A correlation in the attractive lattice gas on a two-dimensional net with coordination 4 and 6

The infinite net has sites A, B and C in each cell (x,y). The bonds are A–B, A–B(−1,0), A–B(−1,−1), A–C, A–C(0,−1), A–C(−1,−1), B–C and their translates, where a bare letter means cell 0. Each site holds n = 0 or 1 particles. The Boltzmann weight has a factor 2^(nᵢnⱼ) for each bond and (1/6)^nᵢ for each site. Bound ⟨nᵢnⱼ⟩ on sites A and C(0,−1), averaged over the lattice's symmetries, in any periodic Gibbs state.

Bounds are rounded outwards (lower ones down, upper ones up), and the gaps between them come from the printed numbers.

Averaging over lattice symmetries keeps a state Gibbs. In a Gibbs state any finite set of free sites has Boltzmann probabilities given its boundary (the Dobrushin–Lanford–Ruelle equations), but the boundary's distribution is unknown. So any quantity's average lies between its least and greatest conditional mean, and terms that average to zero by symmetry may be added to it first. The tables give these conditional means, with one boundary state for each distinct row of means, and in each ⟨X⟩ is the wanted average.

Let site 0 = B be free, with the boundary 1 = A, 2 = A(1,0), 3 = A(1,1), 4 = C. Take X = n₀n₂, Y = n₀ and V = n₄. By symmetry ⟨Y⟩ = ⟨V⟩.
boundary | odds 0:1 | X | Y | V | X + (2/11)(Y − V)
0000 | 6:1 | 0 | 1/7 | 0 | 0.026
0001 | 3:1 | 0 | 1/4 | 1 | −0.136
0010 | 3:1 | 0 | 1/4 | 0 | 0.045
0011 | 3:2 | 0 | 2/5 | 1 | −0.109
0100 | 3:1 | 1/4 | 1/4 | 0 | 0.295
0101 | 3:2 | 2/5 | 2/5 | 1 | 0.291
0110 | 3:2 | 2/5 | 2/5 | 0 | 0.473
0111 | 3:4 | 4/7 | 4/7 | 1 | 0.494
1010 | 3:2 | 0 | 2/5 | 0 | 0.073
1011 | 3:4 | 0 | 4/7 | 1 | −0.078
1110 | 3:4 | 4/7 | 4/7 | 0 | 0.675
1111 | 3:8 | 8/11 | 8/11 | 1 | 82/121
X is least at 0000, 0001 and four other rows, so ⟨X⟩ ≥ 0. X + (2/11)(Y − V) is greatest at 1111, so ⟨X⟩ ≤ 82/121.

Let sites 0 = B(−1,−1), 1 = C(−1,−1) and 2 = A be free, with the boundary 3 = A(−1,−1), 4 = A(0,−1), 5 = A(−1,0), 6 = B, 7 = B(−1,0), 8 = C, 9 = C(0,−1). Take X = (n₀n₄ + n₁n₅)/2, Y = n₂ and V = (n₄ + n₅)/2. By symmetry ⟨Y⟩ = ⟨V⟩.
boundary | odds 000:001:010:011:100:101:110:111 | X | Y | V | X + (1/3)(Y − V) | X + (2/3)(Y − V)
0000000 | 54:9:9:3:9:3:3:2 | 0 | 17/92 | 0 | 0.062 | 0.123
0000001 | 54:18:9:6:9:6:3:4 | 0 | 34/109 | 0 | 0.104 | 0.208
0000011 | 54:36:9:12:9:12:3:8 | 0 | 68/143 | 0 | 0.159 | 0.317
0000111 | 54:72:9:24:9:24:3:16 | 0 | 136/211 | 0 | 0.215 | 0.430
0001111 | 54:144:9:48:9:48:3:32 | 0 | 272/347 | 0 | 0.261 | 0.523
0010000 | 54:9:18:6:9:3:6:4 | 17/109 | 22/109 | 1/2 | 37/654 | −0.043
0010001 | 54:18:18:12:9:6:6:8 | 22/131 | 44/131 | 1/2 | 0.113 | 0.059
0010011 | 54:36:18:24:9:12:6:16 | 32/175 | 88/175 | 1/2 | 0.184 | 0.185
0010111 | 54:72:18:48:9:24:6:32 | 52/263 | 176/263 | 1/2 | 0.254 | 0.311
0011111 | 54:144:18:96:9:48:6:64 | 92/439 | 352/439 | 1/2 | 0.310 | 0.411
0110000 | 54:9:18:6:18:6:12:8 | 44/131 | 29/131 | 1 | 0.076 | −0.183
0110001 | 27:9:9:6:9:6:6:8 | 29/80 | 29/80 | 1 | 0.150 | −0.063
0110011 | 27:18:9:12:9:12:6:16 | 43/109 | 58/109 | 1 | 0.239 | 0.083
0110111 | 27:36:9:24:9:24:6:32 | 71/167 | 116/167 | 1 | 0.323 | 0.222
0111111 | 27:72:9:48:9:48:6:64 | 127/283 | 232/283 | 1 | 0.389 | 0.329
1000000 | 54:9:18:6:18:6:12:8 | 0 | 29/131 | 0 | 0.074 | 0.148
1000001 | 27:9:9:6:9:6:6:8 | 0 | 29/80 | 0 | 0.121 | 0.242
1000011 | 27:18:9:12:9:12:6:16 | 0 | 58/109 | 0 | 0.177 | 0.355
1000111 | 27:36:9:24:9:24:6:32 | 0 | 116/167 | 0 | 0.232 | 0.463
1001111 | 27:72:9:48:9:48:6:64 | 0 | 232/283 | 0 | 0.273 | 0.547
1010000 | 54:9:36:12:18:6:24:16 | 44/175 | 43/175 | 1/2 | 0.167 | 0.082
1010001 | 27:9:18:12:9:6:12:16 | 29/109 | 43/109 | 1/2 | 0.231 | 0.196
1010011 | 27:18:18:24:9:12:12:32 | 43/152 | 43/76 | 1/2 | 0.305 | 0.327
1010111 | 27:36:18:48:9:24:12:64 | 71/238 | 86/119 | 1/2 | 0.373 | 0.447
1011111 | 27:72:18:96:9:48:12:128 | 127/410 | 172/205 | 1/2 | 0.423 | 0.536
1110000 | 54:9:36:12:36:12:48:32 | 128/239 | 65/239 | 1 | 0.293 | 0.050
1110001 | 27:9:18:12:18:12:24:32 | 43/76 | 65/152 | 1 | 0.375 | 0.184
1110011 | 27:18:18:24:18:24:24:64 | 130/217 | 130/217 | 1 | 0.465 | 0.332
1110111 | 27:36:18:48:18:48:24:128 | 218/347 | 260/347 | 1 | 0.545 | 0.461
1111111 | 27:72:18:96:18:96:24:256 | 394/607 | 520/607 | 1 | 0.601 | 336/607
X + (1/3)(Y − V) is least at 0010000, so ⟨X⟩ ≥ 37/654. X + (2/3)(Y − V) is greatest at 1111111, so ⟨X⟩ ≤ 336/607.

Using every such identity gives a linear program for the boundary states' probabilities. Each row below adds one set of free sites, which replaces any that it contains. Gaps are relative to |⟨nᵢnⱼ⟩|, which is 0.205 at the last row's midpoint.
region added | unknowns | ⟨nᵢnⱼ⟩ ≥ | ⟨nᵢnⱼ⟩ ≤ | gap | time
each single site | 36 | 0.115 | 0.315 | 98% | 0.01 s
B, C | 33 | 0.119 | 0.315 | 96% | <0.01 s
B(−1,−1), A | 137 | 0.171 | 0.246 | 37% | 0.03 s
B(−1,0), A | 281 | 0.174 | 0.243 | 34% | 0.09 s
B(−1,−1), C(−1,−1), A | 216 | 0.179 | 0.241 | 30% | 0.04 s
B(−1,0), C(−1,0), A | 216 | 0.182 | 0.232 | 24% | 0.04 s
B(−1,−1), C(0,−1), A, B | 360 | 0.186 | 0.227 | 20% | 0.1 s
B(−1,−1), B(0,−1), C(0,−1), A, B | 216 | 0.193 | 0.218 | 12% | 0.06 s
B(−1,−1), C(−1,−1), B(−1,0), A, B, C | 288 | 0.194 | 0.216 | 11% | 0.2 s
B(−1,−1), C(−1,−1), C(0,−1), B(−1,0), A, B, C | 228 | 0.194 | 0.216 | 11% | 0.2 s

In row 8, the range is [0.055, 0.564] from one region and its own symmetries alone, [0.164, 0.270] with identities between single sites and [0.190, 0.221] with those between pairs. The largest shifts, in total variation, that each neighbour alone can cause in a site's distribution sum to as much as 6×6/35 ≈ 1.03, so Dobrushin's criterion does not apply. With the weight 2^(nᵢnⱼ) changed to w^(nᵢnⱼ), row 8 gives [0.033, 0.034] at w = 5/4, [0.054, 0.056] at w = 3/2, [0.893, 0.896] at w = 3 and [0.989, 0.990] at w = 5.